Is there a complete gap above band 2 of a rectangular lattice with plane group p2gg?

An atom in the infinite continuum has H = −∇² + V with

V = 5 cos x cos y + 4 sin 2x sin y − 3 cos 2y.

The coordinates are the phases bᵢ·r of the cell's reciprocal basis, so ∇² = ∂x² + 2∂y², with energies in units of ħ²b₁²/2m. Reciprocal vectors G = (h, j) have integer entries, and |G|² = h² + 2j². Bound Δ = min E₃(k) − max E₂(k), over the whole Brillouin zone of the primitive cell.

Bounds are rounded outwards (lower ones down, upper ones up), and squared distances are rounded up. Percentages and bounds on Δ come from the printed numbers, unless marked “before rounding” or “by slope”.

Term by term V ≥ −(5×1 + 4×1 + 3×1) = −12, and subdividing the cell proves V ≥ v = −8.01. Treated as separate oscillators (uncertified), the wells give Δ ≈ 1.5.

well at (in units of π) | per primitive cell | V | curvatures κ | quanta √(2κ) | lowest level
(0, 1) | 2 | −8.00 | 1.11, 37.9 | 1.49, 8.71 | −2.90

Symmetry and time reversal leave 1/4 of the zone, a quadrilateral with corners Γ = (0, 0), X = (1/2, 0), Y = (0, 1/2) and S = (1/2, 1/2), where |k|² ≤ 3/4. Plane waves up to a cutoff give upper bounds. On the rest H(k) ≥ d(G) = (|G| − |k|max)² − 8.01. If every d exceeds −0.7, subtracting Σ V|G⟩⟨G|V/(d + 0.7) over them (Schur) gives a lower matrix, whose levels below −0.7 are lower bounds at every k. Where a coarse search puts the edges, the two matrices give:

G² up to | waves | least d | E₂ at Γ | E₃ at Γ
4 | 11 | (√6 − 0.866)² − 8.01 ≈ −5.5 | ≤ −1.90, no lower bound | ≤ 0.26, no lower bound
11 | 27 | (√12 − 0.866)² − 8.01 ≈ −1.3 | ≤ −2.84, no lower bound | ≤ −0.85, no lower bound
22 | 51 | (√24 − 0.866)² − 8.01 ≈ 8.3 | [−3.080, −3.038] | [−0.984, −0.936]
44 | 101 | (√48 − 0.866)² − 8.01 ≈ 28.7 | [−3.05547, −3.05472] | [−0.95612, −0.95551]
81 | 183 | (√82 − 0.866)² − 8.01 ≈ 59.1 | [−3.05517, −3.05516] | [−0.95589, −0.95588]

With 183 waves, the symmetry points and corners show that Δ ≤ −0.95 + 3.06 = 2.11:

k | levels for V = 0 | lower bands, roughly | E₂ | E₃
Γ | 0, 1 (×2) | −3.1 | [−3.06, −3.05] | [−0.96, −0.95]
X | 1/4 (×2), 9/4 (×6) | −3.1 | [−3.11, −3.10] | [−0.77, −0.76]
Y | 1/2 (×2), 3/2 (×4) | −3.1 | [−3.10, −3.09] | [−0.77, −0.76]
S | 3/4 (×4) | −3.1 | [−3.10, −3.09] | [−0.78, −0.77]

In between, use that H(k) − |k|² is affine in k. Cut the domain into six cells and freeze the two lowest states of each centre. Their top Ritz value is at least E₂ and convex in k, so the corners prove E₂ ≤ −2.96:

corners | top Ritz value there
Γ, (0, 1/4), (1/4, 1/4) | −2.98, −3.04, −3.03
Γ, X, (1/4, 1/4) | −2.96, −3.01, −3.01
(0, 1/4), Y, (1/4, 1/4) | −3.04, −3.03, −3.02
(1/4, 1/4), Y, S | −3.01, −3.01, −3.01
(1/4, 1/4), X, (1/2, 1/4) | −3.02, −3.03, −3.07
(1/4, 1/4), (1/2, 1/4), S | −3.03, −3.07, −3.02

For E₃, cut the domain afresh, and in each cell add to the lower matrix a large multiple of the projector on the centre's two lowest states. That has rank two, so the least eigenvalue μ is still at most E₃. For any point c, μ − |k − c|² is concave in k, so its least value at the corners bounds the whole cell. With rounded entries this gives E₃ ≥ −1.00:

corners | μ there | c | squared distance to c | least difference
Γ, (0, 1/4), (1/4, 1/4) | −0.97, −0.92, −0.90 | (0.08, 0.08) | 0.02, 0.07, 0.09 | −0.99
Γ, (1/4, 0), (1/4, 1/4) | −0.99, −0.92, −0.88 | (0.05, 0.05) | 0.01, 0.05, 0.12 | −1.00
(0, 1/4), Y, (1/4, 1/4) | −0.92, −0.79, −0.91 | (0.1, 0.25) | 0.01, 0.14, 0.03 | −0.94
(1/4, 0), X, (1/4, 1/4) | −0.92, −0.81, −0.89 | (0.25, 0.1) | 0.02, 0.09, 0.05 | −0.94
(1/4, 1/4), Y, S | −0.88, −0.84, −0.86 | (0.27, 0.41) | 0.06, 0.09, 0.07 | −0.94
(1/4, 1/4), X, S | −0.90, −0.80, −0.82 | (0.44, 0.26) | 0.04, 0.14, 0.12 | −0.94

Conversely, E₂ ≥ −3.05517 at Γ and E₃ ≤ −0.95588 there too, so Δ ≤ 2.09929. The slack is the distance to that, as a share of its size. Now bisect the worst cell repeatedly, each half keeping its parent's bound if that is better. Here the corner values and distances aren't rounded. For comparison, the last column uses only that √(E + 8.01) has slope at most 1 in k, with at least as many cells.

cells | max E₂ ≤ | min E₃ ≥ | Δ ≥ | slack | time | Δ ≥, by slope
2 + 2 | −2.79 | −1.18 | 1.61 | 23% | 58 ms | −2.68
6 + 6 | −2.96 | −1.00 | 1.96 | 6.6% | 0.2 s | −0.54
24 + 24 | −3.043 | −0.956 | 2.087 | 0.59% | 1.0 s | 0.76
100 + 24 | −3.05508 | −0.95596 | 2.09912 | 0.0081% | 1.8 s | 1.47

So 2.09912 ≤ Δ ≤ 2.09929, and the gap is complete. Before rounding, the cutoff's uncertainty in the two levels behind the upper bound makes up under 1% of this interval. Discarding the cells whose bounds rule them out puts the maximum within 0.28 of Γ and the minimum within 0.023 of Γ, up to symmetry. The oscillator estimate is about 0.71 times the gap.

The same proof at other depths gives:

V scaled by | max E₂ | min E₃ | Δ
0.25 | [0.48, 0.49] | [0.86, 0.87] | [0.37, 0.39]
0.5 | [−0.55, −0.54] | [0.47, 0.48] | [1.01, 1.03]
0.75 | [−1.76, −1.74] | [−0.14, −0.13] | [1.60, 1.63]
1 | [−3.05517, −3.05508] | [−0.95596, −0.95588] | [2.09912, 2.09929]